Three protons and five neutrons in the 0g9/2 shell with a repulsion in J = 8 pairs alone: bounds on the lowest I = 17, T = 1 level

Three protons and five neutrons occupy one j = 9/2 orbit, a finite basis of 20 states. In MeV,
H = n₈,
where n_J counts the pairs of angular momentum J = 0, …, 9 (isospin 1 for even J, 0 for odd). The lowest level thus has as few J = 8 pairs as its quantum numbers permit. Bound E, the lowest of the 18 levels with total spin I = 17 and isospin T = 1.

Bounds are rounded outwards (lower ones down, upper ones up), and the certificate's collected terms down. Gaps and percentages come from the printed numbers.

⟨H⟩ depends only on the mean n_J ≥ 0, so minimizing it under any conditions that every state obeys bounds E from below. There are 8·7/2 = 28 pairs, so E ≥ 28·0 = 0. Written as a sum over pairs, T² fixes Y = n₀ + n₂ + n₄ + n₆ + n₈ at T(T + 1)/2 + 3·8·6/8 = 19. Likewise I² fixes X = 2 n₁ + 6 n₂ + 12 n₃ + 20 n₄ + 30 n₅ + 42 n₆ + 56 n₇ + 72 n₈ + 90 n₉ at I(I + 1) + 8·6·j(j + 1) = 306 + 1188 = 1494. These sum rules still give 0.00, at n₆ = 19, n₇ = 57/17 and n₉ = 96/17.

The square of the rank-k multipole operator (k = 2, …, 9) can't be negative. Recoupled into pairs, it is G_k = 8 + 2 Σ R_k(J) n_J ≥ 0, with R_k(J) = −10(−1)^J{9/2 9/2 J; 9/2 9/2 k} (a 6j symbol). The isovector one (k ≥ 1) is G′_k = 24 + 2 (Σ_(J even) − 3 Σ_(J odd)) R_k(J) n_J ≥ 0. The SO(5) quasi-spin Casimir gives n₀ = [(8 − v)(18 − v)/4 + t(t + 1) − 2]/10 at seniority v and reduced isospin t. State counting allows (v, t) = (6, 2), (6, 1), (6, 0) and (8, 1), with n₀ = 1, 3/5, 2/5 and 0, so n₀ ≤ 1.

Of these 18 inequalities the minimum violates five. Each step imposes the violated one that raises the bound most. Only the closest runners-up are named, and bounds come from the unrounded minima.
1. G′₁ = 24 − (198 n₀ − 570 n₁ + 174 n₂ − 450 n₃ + 118 n₄ − 234 n₅ + 30 n₆ + 78 n₇ − 90 n₈ + 486 n₉)/99 is −12.1 there. Imposing G′₁ ≥ 0 gives E ≥ 2.50, at n₆ = 33/2, n₇ = 189/34, n₈ = 5/2 and n₉ = 117/34. In its place, G′₂ (which was −3.2) would give 0.52, G₂ (which was −7.5) would give no gain and G₆ (which was −6.1) would give no gain.
2. G₆ = 8 + (858 n₀ + 130 n₁ − 416 n₂ − 160 n₃ + 328 n₄ + 104 n₅ − 365 n₆ + 247 n₇ − 75 n₈ + 9 n₉)/429 is −3.20 there. Imposing G₆ ≥ 0 gives E ≥ 3.61, at n₄ ≈ 1.52, n₆ ≈ 13.87, n₇ = 189/34, n₈ ≈ 3.61 and n₉ = 117/34. In its place, G₂ (which was −11) would give no gain, G₇ (which was −0.42) would give no gain and G′₆ (which was −0.29) would give no gain.
3. G₂ = 8 + (66 n₀ + 58 n₁ + 43 n₂ + 23 n₃ + n₄ − 19 n₅ − 32 n₆ − 32 n₇ − 12 n₈ + 36 n₉)/33 is −8.35 there. Imposing G₂ ≥ 0 gives E ≥ 4.10, at n₁ ≈ 1.23, n₄ ≈ 2.19, n₆ ≈ 12.70, n₇ ≈ 2.37, n₈ ≈ 4.11 and n₉ ≈ 5.40.
4. G′₂ = 24 + (66 n₀ − 174 n₁ + 43 n₂ − 69 n₃ + n₄ + 57 n₅ − 32 n₆ + 96 n₇ − 12 n₈ − 108 n₉)/33 is −7.0 there. Imposing G′₂ ≥ 0 gives E ≥ 4.30, at n₀ = 9/7, n₁ ≈ 0.423, n₃ ≈ 0.714, n₆ = 939/70, n₇ ≈ 2.82, n₈ = 43/10 and n₉ ≈ 5.04.
5. G₇ = 8 − (43758 n₀ − 5746 n₁ − 21216 n₂ + 11424 n₃ + 11288 n₄ − 19176 n₅ + 12597 n₆ − 4603 n₇ + 927 n₈ − 81 n₉)/21879 is −2.13 there. Imposing G₇ ≥ 0 gives E ≥ 4.37, at n₀ ≈ 1.155, n₁ ≈ 0.2213, n₄ ≈ 0.3457, n₅ ≈ 2.188, n₆ ≈ 13.129, n₇ ≈ 1.126, n₈ ≈ 4.370 and n₉ ≈ 5.465. In its place, n₀ ≤ 1 would give 4.35.
6. Imposing n₀ ≤ 1 gives E ≥ 4.40, at n₀ = 1, n₁ ≈ 0.489, n₂ ≈ 0.158, n₄ ≈ 0.426, n₅ ≈ 1.37, n₆ ≈ 13.01, n₇ ≈ 1.87, n₈ ≈ 4.40 and n₉ ≈ 5.27. In its place, G₅ (which was −0.015) would give 4.37.
Now all 18 hold. For a certificate, subtract the conditions with rounded multipliers, collect terms, and give all 28 pairs the lowest coefficient:
H ≥ H − 0.13796 G′₁ − 0.11133 G₆ − 0.24841 G₂ − 0.074586 G′₂ − 0.070442 G₇ − 0.20824 (1 − n₀) − 0.68123 (Y − 19) − 0.017473 (X − 1494)
≥ 30.2972 − 0.9249 n₀ − 0.9249 n₁ − 0.9249 n₂ − 0.7757 n₃ − 0.9249 n₄ − 0.9249 n₅ − 0.9249 n₆ − 0.9249 n₇ − 0.9249 n₈ − 0.9249 n₉
≥ 30.2972 − 28·0.9249 ≥ 4.40.
Leaving out one group at a time, the linear program falls to 1.12 without the G′_k, to 2.50 without the even-rank G_k, to 4.35 without the odd-rank G_k and to 4.37 without seniority.

Trial states in this sector bound E from above. One of greatest G₂, with n_J ≈ 0.46, 0.47, 2.21, 0.79, 2.99, 0.96, 4.27, 1.80, 9.08, 4.98, gives E ≤ 9.08. The best I = 17, T = 1 vector in 55 determinants (10 ms), with n_J ≈ 0.04, 0.08, 0.95, 0.58, 3.48, 1.65, 7.08, 2.16, 7.45, 4.53, gives E ≤ 7.45. The best vector's excess of 3.05 MeV over 4.40 comes from the certificate's terms (multiplier times value in the unrounded state), led by 0.13796·5.80 for G′₁ (26%), 0.074586·8.52 for G′₂ (21%), 0.24841·2.30 for G₂ (19%), 0.11133·4.06 for G₆ (15%) and 0.070442·4.29 for G₇ (10%).

For O of the form a†a†a† (T1) or a†a†a (T2), the three-body terms of O†O + OO† ≥ 0 cancel, which leaves 49 matrix conditions on the n_J, of size ≤ 10. Step 6 violates 16, above all T2 at rank 5/2 and isospin 1/2. That one implies 59 n₀ + 12 n₁ + 9 n₂ − 8 n₃ + 65 n₄ + 54 n₅ − 34 n₆ + 58 n₇ − 5 n₈ − 7 n₉ ≥ 0, where step 6 has −225, and this cut alone gives 5.02. With all 49, a minimum (uncertified) has n_J ≈ 0.25, 0.06, 0.87, 0.43, 2.55, 1.73, 8.96, 1.89, 6.36, 4.89.
conditions | E ≥ | gap | time
sum rules | 0.00 | 745% | <1 ms
linear program | 4.40 | 305% | 2 ms
+ T1 | 4.81 | 264% | 20 ms
+ T2 | 6.36 | 109% | 50 ms
Gaps to the upper bound are shares of the 1 MeV spread of the pair energies. So 6.36 ≤ E ≤ 7.45 MeV, with the lower bound from the T2 row, whose own certificate isn't printed.

Nearby spins have these numbers of levels, two lower bounds and upper bound.
I | levels | linear program | + T1, T2 | E ≤
13 | 55 | 2.23 | 4.18 | 5.57
14 | 41 | 2.71 | 4.66 | 5.91
15 | 34 | 3.23 | 5.19 | 6.61
16 | 23 | 3.80 | 5.75 | 6.94
17 | 18 | 4.40 | 6.36 | 7.45
18 | 11 | 5.15 | 7.00 | 8.40
19 | 8 | 5.83 | 7.69 | 8.93
20 | 4 | 6.54 | 8.42 | 9.19
A further trial vector, of unrestricted spin, puts the lowest T = 1 level at or below 2.77. Run on all 24 possible spins, listed or not, the linear program leaves I ≤ 14 for it, the least bound among the rest being 3.23 at I = 15. Adding T1 and T2 leaves I ≤ 9, the least bound among the rest being 2.95 at I = 10.